Building Bazley's bound for ¹Ag, ³B₃u and ¹B₃u in He₂H₂⁴⁺ (square, R = 2.5 bohr)

Two electrons move in the continuum around fixed nuclei: He(1), H(1), He(2) and H(2) go round a square of side R, where R = 2.5. In atomic units Ĥ = h₁ + h₂ + 1/r₁₂, with h = −∇²/2 − 2/r_He(1) − 1/r_H(1) − 2/r_He(2) − 1/r_H(2). Energies omit the nuclear repulsion, 4·2/2.5 + 1/3.536 + 4/3.536 ≈ 4.614. The point group is D2h, with He(1) at (1.77, 0, 0), H(1) at (0, 1.77, 0), He(2) at (−1.77, 0, 0) and H(2) at (0, −1.77, 0). In each of the sectors ¹Ag (totally symmetric), ³B₃u (transforming like x) and ¹B₃u, the levels are E₀ ≤ E₁ ≤ …, with each multiplet counted once. Which configurations carry the lower bound on E₀?

Bounds are rounded outwards (lower ones down, upper ones up), and M's diagonal is rounded up with a margin. Gaps and percentages come from the printed numbers.

The states of h below −1.08 are counted by the eigenvalues above 1 of its Birman–Schwinger kernel. Expanding that in 1540 Sturmians, with a bound on the rest, shows that eigenvalue number 18 is at most 0.977, so there are only 17: 5×ag + 3×b₃u + 3×b₂u + 3×b₁u + b₁g + b₂g + b₃g. Gaussian orbitals |i⟩ approximate those, and 2×ag + b₁g + b₂g + 2×b₃u + b₂u more, marked °, allow for correlation. Bounds on their residuals prove h ≥ Σ eᵢ|i⟩⟨i| − 1.08(1 − P), where P projects on all 24. These are the main ones used below, with their radius about the centre of charge, their mean inverse distance from each kind of centre (which shows where they sit) and their e:

orbital | √⟨r²⟩ | ⟨1/r_He(1)⟩ | ⟨1/r_H(1)⟩ | e
1ag | 1.83 | 1.08 | 0.43 | −3.423
1b₃u | 1.90 | 1.16 | 0.41 | −3.360
2ag | 1.82 | 0.59 | 0.66 | −2.378
3ag | 2.5 | 0.43 | 0.52 | −1.689
4ag | 3.0 | 0.39 | 0.39 | −1.455
2b₃u | 3.3 | 0.44 | 0.32 | −1.454
3b₃u | 2.6 | 0.52 | 0.41 | −1.391
5ag | 3.7 | 0.37 | 0.30 | −1.184
6ag° | 2.9 | 0.43 | 0.63 | −0.972
4b₃u° | 3.1 | 0.59 | 0.37 | −0.809
7ag° | 3.1 | 0.83 | 0.44 | −0.683
5b₃u° | 3.0 | 0.95 | 0.35 | −0.651

Without repulsion a configuration has its bare energy, the sum of its e. A state with an electron outside P is only known to lie above −3.423 − 1.08 = −4.503, a ceiling on every bound from these orbitals. Bazley's projection restores part of the repulsion: by Cauchy–Schwarz, 1/r₁₂ is at least the operator that is (Q r₁₂ Q)⁻¹ on a set Q of configurations and 0 elsewhere, so that replacement lowers every level. A bound is set either by an eigenvalue of the matrix inside Q or by something left outside. Q starts from the lowest configuration. Each later step adds the lowest one outside if that holds the bound down, and otherwise the one that gains most at that step. The first few give a certificate: with their bare energies D on a diagonal and a rounded matrix M ≥ Q r₁₂ Q, completing squares in D + M⁻¹ − x leaves as many negative ones as there are eigenvalues below x. That is done with the exact M⁻¹ and shown rounded, without terms under 0.0005, and rounding M and x can leave it a little below the table's row for the same configurations. The conclusions use each table's last row, and not these short certificates.

¹Ag has 7·8/2 (ag⊗ag) + 5·6/2 (b₃u⊗b₃u) + 4·5/2 (b₂u⊗b₂u) + 3·4/2 (b₁u⊗b₁u) + 2·3/2 (b₁g⊗b₁g) + 2·3/2 (b₂g⊗b₂g) + 1·2/2 (b₃g⊗b₃g) = 66 configurations. From above, 128 correlated Gaussians give −6.4838, which leaves 0.3622 to recover from bare (1ag)².

added to Q | its bare energy | bound set by | E₀ ≥ | recovered
(1ag)² | −3.423 − 3.423 = −6.846 | (1b₃u)² | −6.720 | 34.8%
(1b₃u)² | −3.360 − 3.360 = −6.720 | Q's matrix | −6.498 | 96.1%
1ag 3ag | −3.423 − 1.689 = −5.112 | Q's matrix | −6.495 | 96.9%
1ag 2ag | −3.423 − 2.378 = −5.801 | Q's matrix | −6.492 | 97.7%
1ag 6ag° | −3.423 − 0.972 = −4.395 | Q's matrix | −6.490 | 98.3%
1b₃u 3b₃u | −3.360 − 1.391 = −4.751 | Q's matrix | −6.490 | 98.3%
1b₃u 4b₃u° | −3.360 − 0.809 = −4.169 | Q's matrix | −6.489 | 98.6%
all 66 |  | Q's matrix | −6.487 | 99.1%

For the first three, with x = −6.496:

rows of M | rows of M⁻¹, to four decimals | diagonal of D + M⁻¹ − x
2.27  −1.15  −0.30 | 0.5932  0.2904  0.0416 | 0.2432
−1.15  2.32  0.20 | 0.2904  0.5758  −0.0097 | 0.3518
−0.30  0.20  2.88 | 0.0416  −0.0097  0.3522 | 1.7362

The quadratic form is about 1.736(v₃ + 0.024v₁ − 0.006v₂)² + 0.352(v₂ + 0.826v₁)² + 0.0020v₁². Outside Q nothing is below 1ag 2ag at −5.801, so E₀ ≥ −6.496, against the table's −6.495. Ignoring everything outside Q, (1ag)² alone, with its own ⟨r₁₂⟩, would give the false −6.846 + 1/2.264 ≈ −6.404. Using only M's diagonal would give −6.405, which is 0.0788 above the upper bound.

³B₃u has 7·5 (ag⊗b₃u) + 4·2 (b₂u⊗b₁g) + 3·2 (b₁u⊗b₂g) = 49 configurations. From above, 128 correlated Gaussians give −6.4784, which leaves 0.3046 to recover from bare 1ag 1b₃u.

added to Q | its bare energy | bound set by | E₀ ≥ | recovered
1ag 1b₃u | −3.423 − 3.360 = −6.783 | Q's matrix | −6.493 | 95.2%
1b₃u 2ag | −3.360 − 2.378 = −5.738 | Q's matrix | −6.489 | 96.5%
1b₃u 3ag | −3.360 − 1.689 = −5.049 | Q's matrix | −6.486 | 97.5%
1b₃u 6ag° | −3.360 − 0.972 = −4.332 | Q's matrix | −6.485 | 97.8%
1ag 3b₃u | −3.423 − 1.391 = −4.814 | Q's matrix | −6.484 | 98.2%
1ag 4b₃u° | −3.423 − 0.809 = −4.232 | Q's matrix | −6.483 | 98.5%
1ag 2b₃u | −3.423 − 1.454 = −4.877 | Q's matrix | −6.483 | 98.5%
all 49 |  | Q's matrix | −6.481 | 99.1%

For the first three, with x = −6.487:

rows of M | rows of M⁻¹, to four decimals | diagonal of D + M⁻¹ − x
3.45  −0.41  −0.34 | 0.2995  0.0501  0.0375 | 0.0035
−0.41  2.60  −0.20 | 0.0501  0.3950  0.0322 | 1.1440
−0.34  −0.20  2.98 | 0.0375  0.0322  0.3420 | 1.7800

The quadratic form is about 1.780(v₃ + 0.021v₁ + 0.018v₂)² + 1.143(v₂ + 0.043v₁)² + 0.0006v₁². Outside Q nothing is below 1ag 2b₃u at −4.877, so E₀ ≥ −6.487, against the table's −6.486.

¹B₃u has 7·5 (ag⊗b₃u) + 4·2 (b₂u⊗b₁g) + 3·2 (b₁u⊗b₂g) = 49 configurations. From above, 256 correlated Gaussians give −5.7587, which leaves 1.0243 to recover from bare 1ag 1b₃u.

added to Q | its bare energy | bound set by | E₀ ≥ | recovered
1ag 1b₃u | −3.423 − 3.360 = −6.783 | Q's matrix | −5.907 | 85.5%
1b₃u 2ag | −3.360 − 2.378 = −5.738 | Q's matrix | −5.896 | 86.6%
1ag 2b₃u | −3.423 − 1.454 = −4.877 | Q's matrix | −5.888 | 87.4%
1ag 5b₃u° | −3.423 − 0.651 = −4.074 | Q's matrix | −5.881 | 88.1%
1b₃u 7ag° | −3.360 − 0.683 = −4.043 | Q's matrix | −5.872 | 88.9%
1b₃u 4ag | −3.360 − 1.455 = −4.815 | Q's matrix | −5.863 | 89.8%
1b₃u 5ag | −3.360 − 1.184 = −4.544 | Q's matrix | −5.857 | 90.4%
all 49 |  | Q's matrix | −5.830 | 93.0%

For the first three, with x = −5.89:

rows of M | rows of M⁻¹, to four decimals | diagonal of D + M⁻¹ − x
1.142  −0.345  −0.214 | 0.9294  0.1400  0.0609 | 0.0364
−0.345  2.331  −0.094 | 0.1400  0.4506  0.0208 | 0.6026
−0.214  −0.094  3.484 | 0.0609  0.0208  0.2913 | 1.3043

The quadratic form is about 1.304(v₃ + 0.047v₁ + 0.016v₂)² + 0.602(v₂ + 0.231v₁)² + 0.0014v₁². Outside Q nothing is below 1b₃u 3ag at −5.049, so E₀ ≥ −5.89, against the table's −5.888.

Taking out of the full Q every configuration with an orbital of one symmetry lowers the bounds by:

orbitals | ¹Ag | ³B₃u | ¹B₃u
ag | 0.359 (to bare (1ag)²) | 0.302 (to bare 1ag 1b₃u) | 0.953 (to bare 1ag 1b₃u)
b₃u | 0.233 (to bare (1b₃u)²) | 0.302 (to bare 1ag 1b₃u) | 0.953 (to bare 1ag 1b₃u)
b₂u | 0.001 | 0.001 | 0.008
b₁g | under 0.001 | 0.001 | 0.008
b₁u | 0.001 | 0.001 | 0.004
b₂g | under 0.001 | 0.001 | 0.004
b₃g | under 0.001 | unused | unused

The full bounds took 36 s. In the vector that attains each (uncertified), the slack comes from the projected repulsion and from replacing h by e. Those two parts reach from the unrounded bound up to that vector's own true energy, and so need not add up to the gap to the Gaussians' upper bound. That gap is also given relative to the ionization energy (the ion's ground energy, from a separate trial function, less this level's upper bound: −3.422 + 6.483 = 3.061 for ¹Ag, −3.422 + 6.478 = 3.056 for ³B₃u, −3.422 + 5.758 = 2.336 for ¹B₃u).

sector | leading weights | true − projected repulsion | ⟨h₁ + h₂⟩ − bare | gap
¹Ag | (1ag)² 0.595, (1b₃u)² 0.402, 1ag 2ag 0.0014 | 0.3064 − 0.3051 = 0.0013 | 0.0020 | 0.0032 (0.10%)
³B₃u | 1ag 1b₃u 0.997, 1b₃u 2ag 0.0018, 1b₃u 3ag 0.00040 | 0.2993 − 0.2987 = 0.0006 | 0.0020 | 0.0026 (0.085%)
¹B₃u | 1ag 1b₃u 0.912, 1b₃u 2ag 0.073, 1ag 2b₃u 0.0052 | 0.9349 − 0.8449 = 0.0900 | 0.0041 | 0.0713 (3.1%)